Ground-state bootstrap of a Kerr oscillator with one-photon driving

A bosonic mode a has, with no cut-off on the number of quanta,
  H = a†²a² + a†a − 2(a† + a).
Bound its lowest eigenvalue E₀ on both sides.

Bounds, including derived ones, are rounded outwards (lower ones down, upper ones up). Widths come from the printed numbers.

Means are taken in a ground state, averaged over complex conjugation, so they are real. The equation of motion is
  [a, H] = 2a†a² + a − 2
For y(m, n) = ⟨a†ᵐaⁿ⟩, stationarity is the recursion
  2(m − n) y(m + 1, n + 1) + (m − n)(m + n) y(m, n) + 2n y(m, n − 1) − 2m y(m − 1, n) = 0
Some of its first cases, as ⟨[O, H]⟩ = 0, are
  O = a: 2⟨a†a²⟩ + ⟨a⟩ − 2 = 0
  O = a²: 4⟨a†a³⟩ + 4⟨a²⟩ − 4⟨a⟩ = 0
  O = a†a²: 2⟨a†²a³⟩ + 3⟨a†a²⟩ + 2⟨a²⟩ − 4⟨a†a⟩ = 0
  O = a³: 6⟨a†a⁴⟩ + 9⟨a³⟩ − 6⟨a²⟩ = 0
No operator lowers the ground energy, so ⟨O†[H, O]⟩ ≥ 0:
  O = a: −2⟨a†²a²⟩ − ⟨a†a⟩ + 2⟨a⟩ ≥ 0
  O = a†: 2⟨a†²a²⟩ + 5⟨a†a⟩ − 2⟨a⟩ + 1 ≥ 0
  O = a†a: 2⟨a⟩ ≥ 0
  O = a²: −4⟨a†³a³⟩ − 4⟨a†²a²⟩ + 4⟨a†a²⟩ ≥ 0
  O = a†²: 4⟨a†³a³⟩ + 28⟨a†²a²⟩ − 4⟨a†a²⟩ + 40⟨a†a⟩ − 8⟨a⟩ + 8 ≥ 0

For a short certificate, H equals −2.3 + v†Gv, where the positive pivots of G's Gaussian elimination show that it is a sum of squares:
  v = (a², a†a, a, a†, 1), G = [0.5928, 0, −0.6753, 0, 0.2511; 0, 0.4072, 0.8057, −0.1304, −0.9263; −0.6753, 0.8057, 2.40185, −0.2511, −2.159; 0, −0.1304, −0.2511, 0.04355, 0.2894; 0.2511, −0.9263, −2.159, 0.2894, 2.25645], pivots ≈ 0.59, 0.41, 0.038, 5.5×10⁻⁴, 9.5×10⁻⁴
So E₀ ≥ −2.3.

By themselves, squares O†O with O above degree 2 add nothing, since their leading terms can't cancel. They count in the rows that impose both ⟨O†O⟩ ≥ 0 and ⟨O†[H, O]⟩ ≥ 0. The table has the least and greatest ⟨H⟩ that the constraints allow, for all O up to a degree, from exactly checked semidefinite duals. The width between them is relative to 0.140, the best upper bound's gain over the best coherent state, whose energy is about −2.157.

constraints | free moments | lower | upper | width | seconds
squares only | 8 | −2.297211 | none | — | 0.02
both, degree 2 | 7 | −2.297211 | −2.278 | 0.14 | 0.03
both, degree 3 | 10 | −2.297174904 | −2.297174891 | 9.3×10⁻⁸ | 0.06

A trial state with 70 oscillator states gives E₀ ≤ −2.297174902.

With ⟨H⟩ at most the trial state's energy, the constraints bound other means, beside uncertified values.

mean of | certified at degree 3 | an optimum with squares only
a†a | [0.81746, 0.81747] | 0.82
a†²a² | [0.39560, 0.39561] | 0.40
a† + a | [1.75512, 1.75513] | 1.76
a†² + a² | [1.15686, 1.15687] | 1.16

The best coherent state, rounded to a = 0.8, gives E₀ ≤ −2.150. On the Fock states |0⟩, |1⟩, |2⟩, |3⟩, |4⟩,
  H = [0, −2, 0, 0, 0; −2, 1, −2√2, 0, 0; 0, −2√2, 4, −2√3, 0; 0, 0, −2√3, 9, −4; 0, 0, 0, −4, 16],
and the vector (0.87, 1, 0.55, 0.18, 0.04) gives E₀ ≤ −2.29653. The ratio ⟨a†²a²⟩/⟨a†a⟩² is in [0.5919, 0.5921], so the number distribution is narrower than Poisson's. The variance of a + a† is in [0.7112, 0.7114], below the vacuum's 1.